Borromean windows of AABB and its parts, in exponential wells

Particles move in the three-dimensional continuum at zero total momentum, with H = Σkᵢpᵢ² + gΣxᵢⱼ v(rᵢⱼ), p = −i∇ and v(r) = −exp(−r). Here k = ħ²/2m is 1/2 for A and 1 for B, and x is 0.33 for AA, 1 for AB and 1.1 for BB. Like particles are bosons. For AAB, ABB and AABB, numbered as written, bound the critical g above which H has negative spectrum. Which can be bound while none of their parts is?

Bounds are rounded outwards (lower ones down, upper ones up), which can only narrow a proved window. The table's ratios come from the printed bounds, and are also rounded outwards.

Counting nodes at zero energy shows that p² + gv first binds at g₀ ∈ [1.4457, 1.4458]. So a pair binds at g₀(kᵢ + kⱼ)/x, which is in [4.380, 4.382] for AA, [2.168, 2.169] for AB and [2.628, 2.629] for BB.
If the kinetic energy T is at least Σaᵢⱼpᵢⱼ², with each pᵢⱼ conjugate to rᵢⱼ, then H ≥ 0 for g ≤ g₀ min(a/x). The naive shares (kᵢ + kⱼ)/(number of bodies − 1) drop each pair's overall motion, and Hall and Post's (kᵢ + kⱼ)(mᵢ + mⱼ)/Σm do not. Better still, take a simplex with squared edges Dᵢⱼ, put (Dⱼₗ − Dᵢₗ)/2Dᵢⱼ of each spectator's pₗ into pᵢⱼ, match T whenever pᵢ = −pⱼ and the rest vanish, and tune D until a is nearly proportional to x. Shares and their equations are exact rationals, used unrounded, and decimals of a/x are rounded down. In the other direction, a trial state has negative energy above g = ⟨T⟩/⟨−Σxv⟩.

AAB. For AA and AB, the naive a/x = (50/33, 3/4) gives 1.084, and Hall and Post's (80/33, 9/10) gives 1.301. Edges D₁₂ = 24 and D₁₃ = 23 give p₁₂ = (p₁ − p₂)/2 and p₁₃ = (p₁ − p₃)/2 − (1/46)p₂. Matching needs
a₁₂ + 0.5444 a₁₃ ≈ 1
(1/4) a₁₂ + 1.2287 a₁₃ ≈ 1.5
so T ≈ 0.3772 p₁₂² + 1.144 (p₁₃² + p₂₃²). Now a/x ≥ (1.142, 1.144), and nothing binds up to 1.650. A Gaussian with ⟨r²⟩ ≈ (15.6, 15.0) has ⟨T⟩ ≤ 0.3980 and ⟨Σxv⟩ ≤ −0.1592, so its energy is negative from g = 2.500.

ABB. For AB and BB, the naive a/x = (3/4, 10/11) gives 1.084, and Hall and Post's (9/8, 10/11) gives 1.314. Edges D₁₂ = 24 and D₂₃ = 30 give p₁₂ = (p₁ − p₂)/2 + (1/8)p₃ and p₂₃ = (p₂ − p₃)/2. Matching needs
(73/64) a₁₂ + (1/4) a₂₃ = 3/2
(25/32) a₁₂ + a₂₃ = 2
so T = (128/121) (p₁₂² + p₁₃²) + (142/121) p₂₃². Now a/x ≥ (1.057, 1.066), and nothing binds up to 1.528. A Gaussian with ⟨r²⟩ ≈ (14.1, 17.4) has ⟨T⟩ ≤ 0.4884 and ⟨Σxv⟩ ≤ −0.2104, so its energy is negative from g = 2.322.

AABB. For AA, AB and BB, the naive a/x = (1.010, 1/2, 20/33) gives 0.722, and Hall and Post's (2.020, 3/4, 20/33) gives 0.876. Edges D₁₂ = 31, D₁₃ = 33 and D₃₄ = 38 give p₁₂ = (p₁ − p₂)/2, p₁₃ = (p₁ − p₃)/2 + (1/33)p₂ + (5/66)p₄ and p₃₄ = (p₃ − p₄)/2. Matching needs
a₁₂ + (961/1089) a₁₃ = 1
(1/4) a₁₂ + (3187/2178) a₁₃ + (1/4) a₃₄ = 3/2
(1444/1089) a₁₃ + a₃₄ = 2
so T = (362/1323) p₁₂² + (121/147) (p₁₃² + p₁₄² + p₂₃² + p₂₄²) + (1202/1323) p₃₄². Now a/x ≥ (0.8291, 0.8231, 0.8259), and nothing binds up to 1.189. A Gaussian with ⟨r²⟩ ≈ (14.0, 14.8, 16.9) has ⟨T⟩ ≤ 0.6671 and ⟨Σxv⟩ ≤ −0.3702, so its energy is negative from g = 1.802.

Sums of correlated Gaussians (their number and time in brackets) give upper bounds. The last column is the critical g relative to the g at which one of the cluster's pairs first binds, so it is at most 1.
cluster | critical g ≥ | ≤, small basis | ≤, large basis | ratio
AAB | 1.650 | 1.969 (8, 0.2 s) | 1.953 (32, 1.7 s) | [0.760, 0.901]
ABB | 1.528 | 1.850 (8, 0.2 s) | 1.836 (32, 1.7 s) | [0.704, 0.847]
AABB | 1.189 | 1.525 (10, 0.6 s) | 1.518 (48, 10 s) | [0.548, 0.701]
AAB is bound with no bound part for 1.953 < g ≤ 2.168. ABB is bound with no bound part for 1.836 < g ≤ 2.168. AABB is bound with no bound part for 1.518 < g ≤ 1.528.